Casimir bounds for a Heisenberg magnet in a field on a triangle with three tails

Site i has spin sᵢ and spin vector Sᵢ (ħ = 1). Enclose the lowest eigenvalue E₀ of
  H = S₁·S₂ + S₁·S₃ + S₁·S₄ + S₂·S₃ + S₂·S₅ + S₃·S₆ − 2Σᵢ Sᵢᶻ, with all spins 1/2

Bounds are rounded outwards (lower ones down, upper ones up). Percentages come from the rounded numbers as printed.

Giving each term its own lowest eigenvalue, E₀ ≥ −21/2. Larger blocks can do better, and the addition of angular momenta solves some of them.

If the spins of two groups of sites add up to p ≥ q, the scalar product of their spin vectors is at least −q(p + 1). Two groups of sites whose spins add up to p and q have, at total spin S, a scalar product of at least [S(S+1) − p(p+1) − q(q+1)]/2. When a block's field μ equals one of its allowed values of S, S(S+1)/2 − μS is least there. Allowing single bonds to take shares of the field, write H as the sum of the left sides in
  −S₄ᶻ ≥ −1/2
  −S₅ᶻ ≥ −1/2
  −S₆ᶻ ≥ −1/2
  (1/2)S₁·S₂ ≥ −(1/2)·(1/2)·(3/2) = −3/8
  (1/2)[S₁·S₂ − (S₁ + S₂)ᶻ] ≥ (1/2)[(2 − 2·(3/4))/2 − 1] = −3/8
  (1/2)S₁·S₃ ≥ −3/8
  (1/2)[S₁·S₃ − (S₁ + S₃)ᶻ] ≥ −3/8
  S₁·S₄ − (S₁ + S₄)ᶻ ≥ (2 − 2·(3/4))/2 − 1 = −3/4
  (1/2)S₂·S₃ ≥ −3/8
  (1/2)[S₂·S₃ − (S₂ + S₃)ᶻ] ≥ −3/8
  S₂·S₅ − (S₂ + S₅)ᶻ ≥ −3/4
  S₃·S₆ − (S₃ + S₆)ᶻ ≥ −3/4
The shared terms add up: −1 − 1 = −2 for S₄ᶻ, S₅ᶻ, S₆ᶻ; 1/2 + 1/2 = 1 for S₁·S₂, S₁·S₃, S₂·S₃; −1/2 − 1/2 − 1 = −2 for S₁ᶻ, S₂ᶻ, S₃ᶻ. So E₀ ≥ −6.

Allowing stars (a site with some of its neighbours), write H as the sum of the left sides in
  (9/16)(−S₄ᶻ) ≥ −9/32
  (13/16)(−S₅ᶻ) ≥ −13/32
  (7/8)(−S₆ᶻ) ≥ −7/16
  (1/8)[S₁·S₄ − (S₁ + S₄)ᶻ] ≥ (1/8)[(2 − 2·(3/4))/2 − 1] = −3/32
  (5/8)[S₂·S₅ − (S₂ + S₅)ᶻ] ≥ (5/8)[(2 − 2·(3/4))/2 − 1] = −15/32
  (3/4)[S₃·S₆ − (S₃ + S₆)ᶻ] ≥ (3/4)[(2 − 2·(3/4))/2 − 1] = −9/16
  (7/24)[S₁·(S₂ + S₄) − (3/2)(S₁ + S₂ + S₄)ᶻ] ≥ (7/24)[(15/4 − 3/4 − 2)/2 − 9/4] = −49/96
  (7/12)[S₁·(S₃ + S₄) − (3/2)(S₁ + S₃ + S₄)ᶻ] ≥ (7/12)[(15/4 − 3/4 − 2)/2 − 9/4] = −49/48
  (1/3)S₂·(S₁ + S₃) ≥ −(1/3)·(1/2)·2 = −1/3
  (3/8)[S₂·(S₁ + S₅) − (3/2)(S₁ + S₂ + S₅)ᶻ] ≥ (3/8)[(15/4 − 3/4 − 2)/2 − 9/4] = −21/32
  (5/12)S₃·(S₁ + S₂) ≥ −(5/12)·(1/2)·2 = −5/12
  (1/4)[S₃·(S₂ + S₆) − (3/2)(S₂ + S₃ + S₆)ᶻ] ≥ (1/4)[(15/4 − 3/4 − 2)/2 − 9/4] = −7/16
Here −9/16 − 1/8 − (7/24)·(3/2) − (7/12)·(3/2) = −2 for S₄ᶻ; −13/16 − 5/8 − (3/8)·(3/2) = −2 for S₅ᶻ; −7/8 − 3/4 − (1/4)·(3/2) = −2 for S₆ᶻ; 1/8 + 7/24 + 7/12 = 1 for S₁·S₄; −1/8 − (7/24)·(3/2) − (7/12)·(3/2) − (3/8)·(3/2) = −2 for S₁ᶻ; 5/8 + 3/8 = 1 for S₂·S₅; −5/8 − (7/24)·(3/2) − (3/8)·(3/2) − (1/4)·(3/2) = −2 for S₂ᶻ; 3/4 + 1/4 = 1 for S₃·S₆; −3/4 − (7/12)·(3/2) − (1/4)·(3/2) = −2 for S₃ᶻ; 7/24 + 1/3 + 3/8 = 1 for S₁·S₂; 7/12 + 5/12 = 1 for S₁·S₃; 1/3 + 5/12 + 1/4 = 1 for S₂·S₃. So E₀ ≥ −45/8 = −5.625.

Over all pairs of a group with total spin S, Σ Sᵢ·Sⱼ = [S(S+1) − Σ sᵢ(sᵢ+1)]/2. Allowing fully connected groups, write H as the sum of the left sides in
  −S₄ᶻ ≥ −1/2
  −S₅ᶻ ≥ −1/2
  −S₆ᶻ ≥ −1/2
  S₁·S₄ − (S₁ + S₄)ᶻ ≥ −3/4
  S₂·S₅ − (S₂ + S₅)ᶻ ≥ −3/4
  S₃·S₆ − (S₃ + S₆)ᶻ ≥ −3/4
  (1/3)[S₁·S₂ + S₁·S₃ + S₂·S₃] ≥ (1/3)(3/4 − 3·(3/4))/2 = −1/4
  (2/3)[S₁·S₂ + S₁·S₃ + S₂·S₃ − (3/2)(S₁ + S₂ + S₃)ᶻ] ≥ (2/3)[(15/4 − 3·(3/4))/2 − 9/4] = −1
Here −1 − 1 = −2 for S₄ᶻ, S₅ᶻ, S₆ᶻ; −1 − (2/3)·(3/2) = −2 for S₁ᶻ, S₂ᶻ, S₃ᶻ; 1/3 + 2/3 = 1 for S₁·S₂, S₁·S₃, S₂·S₃. So E₀ ≥ −5.

For an upper bound, take the state with
  S₁ and S₂ + S₃ + S₄ (spin 3/2) coupled to spin 1 up, with scalar product −5/4 and ⟨S₁ᶻ⟩ = −1/4, ⟨S₂ᶻ⟩ = ⟨S₃ᶻ⟩ = ⟨S₄ᶻ⟩ = 5/12
  S₅ᶻ = S₆ᶻ = 1/2
In a group of sites at its largest spin p, Sᵢ acts as sᵢ/p times the group's spin, and an inner bond gives sᵢsⱼ. The moments follow from a rule: if spins p and q are coupled to total spin S with Sᶻ = S, the first has the mean z component [S(S+1) + p(p+1) − q(q+1)]/(2S + 2). A bond between separate factors of the state gives ⟨Sᵢᶻ⟩⟨Sⱼᶻ⟩. This gives ⟨H⟩ = −5/12 − 5/12 − 5/12 + 1/4 + (5/12)·(1/2) + (5/12)·(1/2) − 2·2 = −55/12 ≤ −4.5833.

Hence −5 ≤ E₀ ≤ −4.5833, a gap of 9.1% of the trial energy's depth below the spectrum's mean (at 0). Numerically (uncertified) E₀ ≈ −4.6514, so the lower bound has 84% of the slack.